The ³F terms of d⁶ with contact repulsion: a test of Hund's first rule by pair counting

Six spin-½ fermions occupy the 10 states of one l = 2 shell, without spin–orbit coupling. With n_λ the number of pairs of orbital angular momentum λ,
H = 100 n₀ + 29 n₂ + 29 n₄,
scaled and rounded from a contact repulsion. Bound E, the lowest of the two ³F terms, and compare it with the term that Hund's rules pick.

After allowing for any numerical error, bounds are rounded outwards (lower ones down, upper ones up). The percentage comes from the printed numbers.

Hund's term ⁵D occurs once and contains the determinant with m = 2, …, −2 up and m = 2 down. That has n₀ = 1/5, n₁ = 18/5, n₂ = 1, n₃ = 42/5 and n₄ = 9/5, so E(⁵D) = 101.2.

Minimizing ⟨H⟩ over mean n_λ ≥ 0, under conditions that every state obeys, bounds E from below. Of the 15 pairs, spin 1 makes Y = n₁ + n₃ = S(S + 1)/2 + 3·6·4/8 = 10 triplets. L = 3 fixes X = 2 n₁ + 6 n₂ + 12 n₃ + 20 n₄ at 12 + 6·4·6 = 156. So E ≥ 145.0, at n₂ = 32/7, n₃ = 10 and n₄ = 3/7. The squares of the charge and spin multipoles of rank k ≤ 4 can't be negative: G_k = 6 + 2 Σ R_k n_λ ≥ 0 and G′_k = 18 + 2 (Σ_(λ odd) − 3 Σ_(λ even)) R_k n_λ ≥ 0, with the 6j symbol R_k = 5(−1)^λ{2 2 λ; 2 2 k}. The four holes form pairs too. In a channel of w = 2λ + 1 (singlet) or 3(2λ + 1) (triplet) states, reordering the operators counts h_λ = n_λ + w(1 − 2·6/10) ≥ 0 of them, so n₀ ≥ 1/5, n₁ ≥ 9/5, n₂ ≥ 1, n₃ ≥ 21/5 and n₄ ≥ 9/5. With v particles unpaired (the seniority), the quasi-spin Casimir gives n₀ = (6 − v)(6 − v)/20. The levels divide into 1 with v = 2 and 1 with v = 4, so n₀ ≤ 4/5.

Each step imposes the violated condition that raises the bound most. Only the closest runners-up are named.
1. Imposing n₀ ≥ 1/5 gives E ≥ 159.2, at n₀ = 1/5, n₂ = 30/7, n₃ = 10 and n₄ = 18/35. In its place, n₁ ≥ 9/5 would give no gain, n₄ ≥ 9/5 would give no gain and G₂ (which was −7.1) would give no gain.
2. Imposing n₁ ≥ 9/5 gains nothing, but moves the minimum to n₀ = 1/5, n₁ = 9/5, n₂ = 3, n₃ = 41/5 and n₄ = 9/5.
3. G₂ = 6 + (14 n₀ + 7 n₁ − 3 n₂ − 8 n₃ + 4 n₄)/7 is −10/7 there. Imposing G₂ ≥ 0 gains nothing, but moves the minimum to n₀ = 1/5, n₁ = 23/10, n₂ = 37/14, n₃ = 77/10 and n₄ = 151/70.
Now all 13 hold. The linear program's multipliers give a certificate, in which no term after the first is negative in this sector. Using Σ n_λ = 15,
H = 159.2 + 71 h₀ − 29 (Y − 10) ≥ 159.2.

The best ³F vector in 4 determinants, with n_λ ≈ 0.20, 3.30, 1.93, 6.70, 2.87, gives E ≤ 159.3, so the linear program (1 ms) is sharp up to rounding. The sum rules alone missed by 25% of 58.1, that vector's distance to ⁵D.
So 58.0 ≤ E − E(⁵D) ≤ 58.1. The ³F terms obey Hund's first rule, as the sum rules already show.

Lower and upper bounds on the lowest term of each of these types, measured from ⁵D:
term | how many | linear program | at most
³P | 2 | 58.0 | 58.1
³D | 1 | 58.0 | 58.1
³F | 2 | 58.0 | 58.1
³G | 1 | 58.0 | 58.1
³H | 1 | 58.0 | 58.1